3-state Potts model on the ABC-stacked triangular lattice, with J₁, J₂ and J₄

The infinite ABC-stacked triangular lattice consists of the integer points (x, y, z) with x − y ≡ z mod 3, with metric R² = x² + xy + y² + 4z². Each site has one of 3 colours s, and H = Σ J δ(sᵢ, sⱼ), counting each pair once, with couplings labelled by symmetry class.

class | R² | example | pairs per site
1 | 3 | (0,0,0) to (1,1,0) | 3
2 | 5 | (0,0,0) to (1,0,1) | 3
4 | 9 | (0,0,0) to (3,0,0) | 3

Bound the ground-state energy per site, E₀, for (J₁, J₂, J₄) = (5, −1, 1), (4, 2, 1), (10, −6, 5) and (−4, 1, 3).

With spatial averages P = ⟨δ(sᵢ, sⱼ)⟩, the energy per site is E = 3J₁P₁ + 3J₂P₂ + 3J₄P₄. An inequality that holds in every state of a small cluster can be averaged over all the cluster's symmetry images. That makes it a linear constraint on these moments in any configuration, periodic or not. Below, a, b, c, … are the values on a cluster's sites, in order, and brackets give the classes of their pairs. Each step adds a constraint that the last optimum violates, and minimizes E again. The steps were picked from a wider search, with the final certificate known.

For (5, −1, 1), E = 15P₁ − 3P₂ + 3P₄. Term by term, E ≥ −3 at the moments (P₁, P₂, P₄) = (0, 1, 0).
On the triangle a (0,0,0), b (1,1,0), c (1,0,1) [ab in class 1; ac, bc in 2], weights 1, 1, −1 give ⟨Σ N²⟩ = 3 + 2P₁ − 4P₂ ≥ 1, or L₁ = 1 + P₁ − 2P₂ ≥ 0. Here N is the total weight of the sites of one colour, and 3 integers with a given sum have the least Σ N² when as equal as possible. It was −1 at the last optimum; now linear programming gives E ≥ −3/2 at (0, 1/2, 0).
On the rhombus a (2,−1,0), b (0,0,0), c (3,0,0), d (1,1,0) [ab, ac, ad, bd, cd in 1; bc in 4], unit weights give ⟨Σ N²⟩ = 4 + 10P₁ + 2P₄ ≥ 4+1+1, or L₂ = −1 + 5P₁ + P₄ ≥ 0. It was −1; now E ≥ 6/5 at (1/5, 3/5, 0).
On the tetrahedron a (2,−1,0), b (0,0,0), c (1,1,0), d (1,0,1) [ab, ac, bc in 1; ad, bd, cd in 2], weights 1, 1, 1, −1 give ⟨Σ N²⟩ = 4 + 6P₁ − 6P₂ ≥ 1+1, or L₃ = 1 + 3P₁ − 3P₂ ≥ 0. It was −1/5; now E ≥ 7/5 at (1/5, 8/15, 0).
On the centred triangle a (0,0,0), b (3,0,0), c (1,1,0), d (0,3,0) [ac, bc, cd in 1; ab, ad, bd in 4], unit weights give ⟨Σ N²⟩ = 4 + 6P₁ + 6P₄ ≥ 4+1+1, or L₄ = −1 + 3P₁ + 3P₄ ≥ 0. It was −2/5; now E ≥ 3/2 at (1/6, 1/2, 1/6).
The certificate is E − 3/2 = (9/4)L₂ + L₃ + (1/4)L₄, in which no term is negative. From above, a search of periodic cells suggests colour 1 at (0,0,0); colour 2 at (1,1,0); otherwise colour 3, with periods (1,0,1), (3,−2,−1), (1,2,−1) (4-site cell). Per cell 2 of 12, 6 of 12 and 2 of 12 pairs are alike, which matches the optimum, so E₀ = 3/2.
Relative to the ordering energy (a uniformly random configuration’s energy minus this one’s), 5 − 3/2 = 7/2, the gap went 129%, 86%, 8.6%, 2.9%, 0, and dropping one constraint reopens it to 43% (L₂), 7.1% (L₃) or 2.9% (L₄). For general couplings the multipliers are (3J₁ + 3J₂ − 3J₄)/4 on L₂, −J₂ on L₃ and (5J₄ − J₁ − J₂)/4 on L₄. Varying J₄ alone, the proof holds for 4/5 ≤ J₄ ≤ 4. Below 4/5 the structure is beaten by colour 1 where y ≡ 0 mod 3; colour 2 for 2; otherwise colour 3 (3-site cell), with moments (0, 1/3, 1). Above 4 it is beaten by colour 1 where x + 2y − z ≡ 0 mod 9; colour 2 for 6; otherwise colour 3 (3-site cell), with moments (1/3, 2/3, 0).

For (4, 2, 1), E = 12P₁ + 6P₂ + 3P₄. With L₁ to L₄, E ≥ 5/2 at (1/6, 0, 1/6).
On the sites of L₃, unit weights give ⟨Σ N²⟩ = 4 + 6P₁ + 6P₂ ≥ 4+1+1, or L₅ = −1 + 3P₁ + 3P₂ ≥ 0. It was −1/2; now E ≥ 7/2 at (1/6, 1/6, 1/6).
The certificate is E − 7/2 = (3/4)L₂ + (3/4)L₄ + 2L₅. Take colour 1 at (0,0,0); colour 2 at (1,0,1); otherwise colour 3, with periods (2,0,−1), (2,−2,1), (0,2,1) (4-site cell). Per cell 2 of 12, 2 of 12 and 2 of 12 pairs are alike, which matches the optimum, so E₀ = 7/2.
Relative to the ordering energy, 7 − 7/2 = 7/2, the gap went 29%, 0, and dropping one constraint reopens it to 14% (L₂), 8.6% (L₄) or 29% (L₅). In this structure (1,1,0) and its periodic copies can each change at no cost, and no two share a term, so the residual entropy is at least (1/4) ln 3 per site.

For (10, −6, 5), E = 30P₁ − 18P₂ + 15P₄. With L₁ to L₅, E ≥ −2 at (1/3, 2/3, 0).
The certificate is E + 2 = 3L₁ + 4L₃ + 5L₄. Take colour 1 where x + 2y − z ≡ 0 mod 9; colour 2 for 6; otherwise colour 3 (3-site cell). Per cell 3 of 9, 6 of 9 and 0 of 9 pairs are alike, which matches the optimum, so E₀ = −2.
Relative to the ordering energy, 9 + 2 = 11, dropping one constraint reopens the gap to 9.1% (L₃) or 15% (L₄). Dropping just L₁ costs nothing. As P₁ = 1/3 − L₁ + (2/3)L₃, any configuration within ε of E₀ has 1/3 − (1/3)ε ≤ P₁ ≤ 1/3 + (1/6)ε.

For (−4, 1, 3), E = −12P₁ + 3P₂ + 9P₄. With L₁ to L₅, E ≥ −12 at (1, 0, 0).
On (0,0,0), (3,0,0), (1,1,0) [ac, bc in 1; ab in 4], weights 1, 1, −1 give ⟨Σ N²⟩ = 3 − 4P₁ + 2P₄ ≥ 1, or L₆ = 1 − 2P₁ + P₄ ≥ 0. It was −1; now E ≥ −6 at (1/2, 0, 0).
On the sites of L₄, weights 1, 1, −1, 1 give ⟨Σ N²⟩ = 4 − 6P₁ + 6P₄ ≥ 1+1, or L₇ = 1 − 3P₁ + 3P₄ ≥ 0. It was −1/2; now E ≥ −5 at (2/3, 0, 1/3).
The certificate is E + 5 = 3L₆ + 2L₇ + 3P₂. Take colour 1 where 2x + y + 7z ≡ 0, 3 mod 18; colour 2 for 12, 15; otherwise colour 3 (6-site cell). Per cell 12 of 18, 0 of 18 and 6 of 18 pairs are alike, which matches the optimum, so E₀ = −5.
Relative to the ordering energy, 5, the gap went 140%, 20%, 0, and dropping one constraint reopens it to 20% (L₆) or 20% (L₇). The simpler choice of colour 1 where 4x + 2y − z ≡ 0 mod 9; colour 2 for 3; otherwise colour 3 (3-site cell) has moments (1/3, 0, 0), so the certificate's nonzero term is L₆ = 1/3, and it lies 3·(1/3) = 1 above the lower bound.

The searches whose results were kept took 0.4 s.